Forces and potentials from energy bounds for ¹Σ⁺ and ³Π in BH₃⁶⁺ (line with spacings R, 2R/3 and R, R = 1.25 bohr)

Two electrons move in the continuum around fixed nuclei: H(1), B, H(2) and H(3) lie on a line in that order, with spacings R, 2R/3 and R, where R = 1.25. In atomic units Ĥ = h₁ + h₂ + 1/r₁₂, with h = −∇²/2 − 1/r_H(1) − 5/r_B − 1/r_H(2) − 1/r_H(3). Energies omit the nuclear repulsion, 5/0.8333 + 1/1.25 + 5/1.25 + 1/2.0833 + 5/2.0833 + 1/3.3333 ≈ 13.980. The point group is C∞v, of whose rotations about the z axis only multiples of 45° are used to sort the states. In each of the sectors ¹Σ⁺ (totally symmetric) and ³Π (transforming like x), the levels are E₀ ≤ E₁ ≤ …, with each multiplet counted once. What does an enclosure of E₀ prove about the exact state?

Bounds are rounded outwards (lower ones and ρ down, upper ones up), and the factor 2λ + 2c − s is rounded up. Relative widths come from the printed numbers.

Certified lower bounds on the levels of h include −14.988 (1σ), −6.072 (2σ), −5.297 (3σ), −5.194 (1π), −3.132 (2π) and −2.726 (3π). Their sums bound the levels of Ĥ, as the repulsion is positive. Bazley's projection, 1/r₁₂ ≥ (Q r₁₂ Q)⁻¹ with Q spanned by the pairs of 43 orbitals, restores part of it:

sector | some low configurations without repulsion | Bazley's E₀ ≥ | Bazley's E₁ ≥
¹Σ⁺ | (1σ)² −29.976, 1σ 2σ −21.060, 1σ 3σ −20.285 | −27.248 | −19.821
³Π | 1σ 1π −20.182, 1σ 2π −18.120, 1σ 3π −17.714 | −19.043 | −17.453

A normalized ψ of K correlated Gaussians has λ = ⟨Ĥ⟩ and r = (Ĥ − λ)ψ. Even with half its kinetic energy, h is certified to stay above −30. So with T the electrons' kinetic energy and any s > 0, Ĥ + c ≥ (T + s)/2 for c = 60 + s/2. Given ρ ≤ E₁ and μ ≥ ⟨r|(Ĥ + c)⁻¹|r⟩, the weighted Temple inequality bounds λ − E₀ by ε = μ(ρ + c)/(ρ − λ). Where Bazley's bound on E₀ is closer, ε is the distance to that. The part χ of ψ orthogonal to the exact state lies above ρ and has ⟨χ|Ĥ − E₀|χ⟩ ≤ ε, so ‖χ‖² ≤ b = ε/(ρ − λ) and ⟨χ|T|χ⟩ ≤ τ = 2ε + (2λ + 2c − s)b. By hydrogen's inequality ⟨χ|1/r|χ⟩ ≤ ‖χ‖‖∇χ‖, its 1/r₁₂ is at most √(bτ), and its Σ1/r over both electrons twice that. For an operator A ≥ 0, √⟨A⟩ obeys the triangle inequality, so the exact mean lies between the two values (√⟨ψ|A|ψ⟩ ± √⟨χ|A|χ⟩)², once the larger is divided by 1 − b. Each step is rounded outwards, with μ covering the rounding of λ, and each ± has one more unit in its last digit for the rounding of the root before it.

¹Σ⁺ has ρ = −19.821, s = 20 and c = 70. Some smaller bases give:

K | λ | μ | ε | b | τ | √(T in ψ) ± √τ | exact T
16 | −26.9997 | 0.00737 | 0.0516 | 0.00719 | 0.578 | 4.693 ± 0.762 | [15, 30]
32 | −27.00271 | 0.000885 | 0.00619 | 0.000862 | 0.0693 | 4.693 ± 0.265 | [19.6, 24.7]
64 | −27.003027 | 6.24×10⁻⁵ | 0.000436 | 6.08×10⁻⁵ | 0.00489 | 4.6925 ± 0.0701 | [21.3, 22.7]

At K = 128 (9.8 s), λ = −27.0030488 and μ = 4.49×10⁻⁶. Rounding up, ε = 0.0000314, b = 0.0000314/7.1820488 = 4.38×10⁻⁶, τ = 2·0.0000314 + 66.00·4.38×10⁻⁶ = 0.000352 and √(bτ) = 3.93×10⁻⁵.

A | mean in ψ | its root ± √(bound in χ) | exact mean | relative width
T | 22.01987 | 4.6925 ± 0.0189 | [21.84, 22.20] | 1.6%
1/r₁₂ | 2.812685 | 1.67711 ± 0.00628 | [2.791, 2.834] | 1.5%
Σ1/r_H(1) | 1.590235 | 1.26105 ± 0.00888 | [1.567, 1.613] | 2.9%
Σ1/r_B | 9.368548 | 3.06081 ± 0.00888 | [9.31, 9.43] | 1.3%
Σ1/r_H(2) | 2.436968 | 1.56108 ± 0.00888 | [2.409, 2.465] | 2.3%
Σ1/r_H(3) | 0.965663 | 0.98268 ± 0.00888 | [0.948, 0.984] | 3.7%

³Π has ρ = −17.453, s = 20 and c = 70 (its Gaussians also reach ³Φ, which Bazley's bound puts above −16.548). Some smaller bases give:

K | λ | μ | ε | b | τ | √(T in ψ) ± √τ | exact T
32 | −19.0261 | 0.00159 | 0.0169 | 0.0108 | 0.919 | 3.902 ± 0.960 | [8, 24]
64 | −19.02686 | 0.000289 | 0.00965 | 0.00614 | 0.523 | 3.902 ± 0.725 | [10, 22]
128 | −19.02696 | 7.12×10⁻⁵ | 0.00238 | 0.00152 | 0.130 | 3.902 ± 0.362 | [12.5, 18.3]

At K = 256 (55 s), λ = −19.026988 and μ = 1.85×10⁻⁵. Rounding up, ε = 0.000618, b = 0.000618/1.573988 = 0.000393, τ = 2·0.000618 + 81.95·0.000393 = 0.0335 and √(bτ) = 0.00363.

A | mean in ψ | its root ± √(bound in χ) | exact mean | relative width
T | 15.2265 | 3.902 ± 0.185 | [13.8, 16.8] | 20%
1/r₁₂ | 1.08969 | 1.0439 ± 0.0604 | [0.96, 1.22] | 24%
Σ1/r_H(1) | 1.46090 | 1.2087 ± 0.0854 | [1.26, 1.68] | 29%
Σ1/r_B | 6.16148 | 2.4822 ± 0.0854 | [5.74, 6.60] | 14%
Σ1/r_H(2) | 2.12123 | 1.4564 ± 0.0854 | [1.87, 2.38] | 24%
Σ1/r_H(3) | 0.95371 | 0.9766 ± 0.0854 | [0.79, 1.13] | 36%

The total energy E is E₀ ∈ [λ − ε, λ] plus the centres' own 13.98. The virial theorem gives the force on a uniform stretch, −R dE/dR = E + ⟨T⟩:

state | E | E + ⟨T⟩ | dE/dR | the frame tends to
¹Σ⁺ | [−13.0231, −13.0230] | [8.8169, 9.1770] | [−7.35, −7.05] | expand
³Π | [−5.0477, −5.0469] | [8.7523, 11.7531] | [−9.5, −7.0] | expand

The exact means are ordered (with overlapping ones in braces) as follows.
T: ³Π < ¹Σ⁺
1/r₁₂: ³Π < ¹Σ⁺
Σ1/r_H(1): {³Π, ¹Σ⁺}
Σ1/r_B: ³Π < ¹Σ⁺
Σ1/r_H(2): ³Π < ¹Σ⁺
Σ1/r_H(3): {³Π, ¹Σ⁺}